Boundary terms in a cluster bound for the ionic t–V model on a chain with four-rings and six sites per cell at n = 1/2

Spinless fermions move on an infinite one-dimensional lattice with sites A, B, C, D, E and F in each cell. Each cell's bonds, with the far end's cell offset in brackets, are of six types:
  α: A–C
  β: A–D, D–A(1)
  γ: B–C
  δ: C–F, F–C(1)
  ζ: D–F
  θ: E–F
Coordination numbers are 3 for A and D, 1 for B and E, and 4 for C and F.

  H = Σ_bonds [−t T_ij + V q_i q_j] + Σ_sites ε q_i,

with T_ij = c†_i c_j + h.c. and q_i = n_i − ½. Here t = 1 and V = 2; ε = 2 on A, B and F; ε = −2 on C, D and E. There are n = 1/2 fermions per site, or 3 per cell, and e is the ground-state energy per site.

Take the cluster A0 B0 C0 D0 E0 F0 C1, with sites numbered 1 to 7 in that order. Sites are named by position, so B1 is site B of cell 1. Which equalities between the means of equivalent operators raise its lower bound on e most, starting from equal weights?

Bounds are rounded outwards (lower ones down, upper ones up). Gaps and percentages come from the printed numbers.

Averaging a ground state over the lattice's symmetries keeps its energy and gives equivalent terms equal means. So if a cluster operator h has the same total coefficient, for each type of term, as one cell of H − μ Σ q_i, then 6e = ⟨h⟩, which is at least the lowest level λ of h over all sectors of particle number. Each bound has its own best μ, and a cluster's means refer to a mixture of the lowest states of h with the right density. The cluster has the bonds α 13, β 14, γ 23, δ 36 67, ζ 46, θ 56. Equal weights give
  h = −(T_13 + T_23 + T_36 + T_46 + T_56 + T_67) − 2 T_14 + 2(q_1 q_3 + q_2 q_3 + q_3 q_6 + q_4 q_6 + q_5 q_6 + q_6 q_7) + 4 q_1 q_4 + 2(q_1 + q_2 + q_6) − (q_3 + q_7) − 2(q_4 + q_5) − μ[(q_1 + q_2 + q_4 + q_5 + q_6) + 0.5(q_3 + q_7)],
and e ≥ −1.88412 at μ ≈ −2.99. The largest sector has 35 states. Some of the means that should agree are (uncertified)
  q_3 0.459, q_7 0.481;
  T_36 0.177, T_67 0.252;
  q_3 q_6 −0.214, q_6 q_7 −0.231.

Upper bounds come from trial states. Uncorrelated sites, filled at random so as to minimize just the on-site terms, have energy −5/3. A Hartree–Fock state with about equal densities on equivalent sites gives e ≤ −1.81653. A matrix-product state of bond dimension 16 gives e ≤ −1.81674. A gap is the distance from a lower bound to −1.81674, relative to the energy −5/3 + 1.81674 ≈ 0.15007 gained over the uncorrelated sites.

If operators O₁ and O₂ are equivalent in the lattice, a multiple of O₁ − O₂ may be added to h, and the best one forces ⟨O₁⟩ = ⟨O₂⟩. For the five types of operator whose means disagree most, among simple ones on up to three orbitals, imposing just the most violated relation gives
  T_67 − T_36, with mean 0.075: e ≥ −1.88306;
  T_47 − T_34, with mean 0.049: e ≥ −1.88005;
  q_5 T_67 − q_5 T_36, with mean 0.032: e ≥ −1.88334;
  q_3 T_67 − q_7 T_36, with mean 0.029: e ≥ −1.88347;
  q_6 T_34 − q_6 T_47, with mean 0.028: e ≥ −1.87854.
Each step below makes such trials and keeps the best, reoptimizing all coefficients. An arrow is a translation, and ~ another symmetry.
step | O₁ | O₂ | their sites | ⟨O₁⟩, ⟨O₂⟩ before | both after | lower bound | its rise as a share of the starting gap
1 | q_6 T_34 | q_6 T_47 | F0 C0 D0 ~ F0 D0 C1 | 0.016, −0.012 | 0.003 | −1.87854 | 8.3%
2 | q_6 T_35 | q_6 T_57 | F0 C0 E0 ~ F0 E0 C1 | −0.012, −0.030 | −0.017 | −1.87780 | 1.1%
3 | q_3 q_6 | q_6 q_7 | C0 F0 ~ F0 C1 | −0.217, −0.227 | −0.218 | −1.87723 | 0.8%
4 | T_47 | T_34 | D0 C1 ~ C0 D0 | −0.045, −0.050 | −0.048 | −1.87713 | 0.1%
5 | T_67 | T_36 | F0 C1 ~ C0 F0 | 0.218, 0.197 | 0.207 | −1.87690 | 0.3%

Steps 1, 2 and 4 bring in operators that h did not contain. Rounded to three decimals, the final certificate, at μ = −3.027, adds to h
  0.28(q_6 T_34 − q_6 T_47) + 0.301(q_6 T_35 − q_6 T_57) + 0.511(q_3 q_6 − q_6 q_7) + 0.661(T_47 − T_34) + 0.129(T_67 − T_36).
With 0, 1, 2, … fermions the lowest levels are about −5.08, −9.49, −11.213, −11.262, −11.261, −5.14, 3.21, 13.08. The proved minimum gives e ≥ −11.26190/6 ≥ −1.87699. A separate certificate, not shown, has less rounded coefficients, and its own minimum over all particle numbers gives −1.87690.

Optimizing the weights of H's terms imposes 3 relations and gives −1.88139. Whole families add to that:
family | more relations | lower bound | share of that gap closed
+ T_ij | 2 | −1.87690 | 6.9%
+ q_k T_ij | 12 | −1.87698 | 6.8%
+ q_k q_i q_j | 3 | −1.88116 | 0.4%
+ q_i q_j | 2 | −1.88134 | 0.1%
+ the families on up to two orbitals together | 4 | −1.87684 | 7.0%
+ the families on up to three orbitals together | 19 | −1.87684 | 7.0%
The single families' largest mismatches at the optimized weights are T_47 −0.015 against T_34 −0.068; q_5 T_47 −0.007 against q_5 T_34 −0.032; q_5 q_6 q_7 −0.110 against q_3 q_5 q_6 −0.111; q_4 q_7 0.189 against q_3 q_4 0.188.
The last row took <0.1 s from a warm start, and the five chosen relations reach 99.2% of its gain over their starting point.

The gap 0.06010 of the best bound splits among the terms of H by the difference of their uncertified means:
term | coefficient per site | mean in the bound | in the best trial state | part of the gap
q_i on A | 1/3 | −0.4161 | −0.4635 | −0.016
q_i on B | 1/3 | −0.4774 | −0.4813 | −0.001
q_i on C | −1/3 | 0.4602 | 0.4554 | 0.002
q_i on D | −1/3 | 0.4096 | 0.4635 | −0.018
q_i on E | −1/3 | 0.4735 | 0.4813 | −0.003
q_i on F | 1/3 | −0.4498 | −0.4554 | −0.002
T_ij on α bonds | −1/6 | 0.1313 | 0.1889 | −0.010
q_i q_j on α bonds | 1/3 | −0.1965 | −0.2202 | −0.008
T_ij on β bonds | −1/3 | 0.5320 | 0.2232 | 0.103
q_i q_j on β bonds | 2/3 | −0.2413 | −0.2274 | 0.009
T_ij on γ bonds | −1/6 | 0.2906 | 0.2667 | 0.004
q_i q_j on γ bonds | 1/3 | −0.2409 | −0.2370 | 0.001
T_ij on δ bonds | −1/3 | 0.2068 | 0.1720 | 0.012
q_i q_j on δ bonds | 2/3 | −0.2182 | −0.2151 | 0.002
T_ij on ζ bonds | −1/6 | 0.1630 | 0.1889 | −0.004
q_i q_j on ζ bonds | 1/3 | −0.1919 | −0.2202 | −0.009
T_ij on θ bonds | −1/6 | 0.2670 | 0.2667 | 0.00005
q_i q_j on θ bonds | 1/3 | −0.2311 | −0.2370 | −0.002

Result: −1.87684 ≤ e ≤ −1.81674, a gap of 40%. The lower bound comes from adding the families on up to two orbitals together, by a separate certificate that is not shown.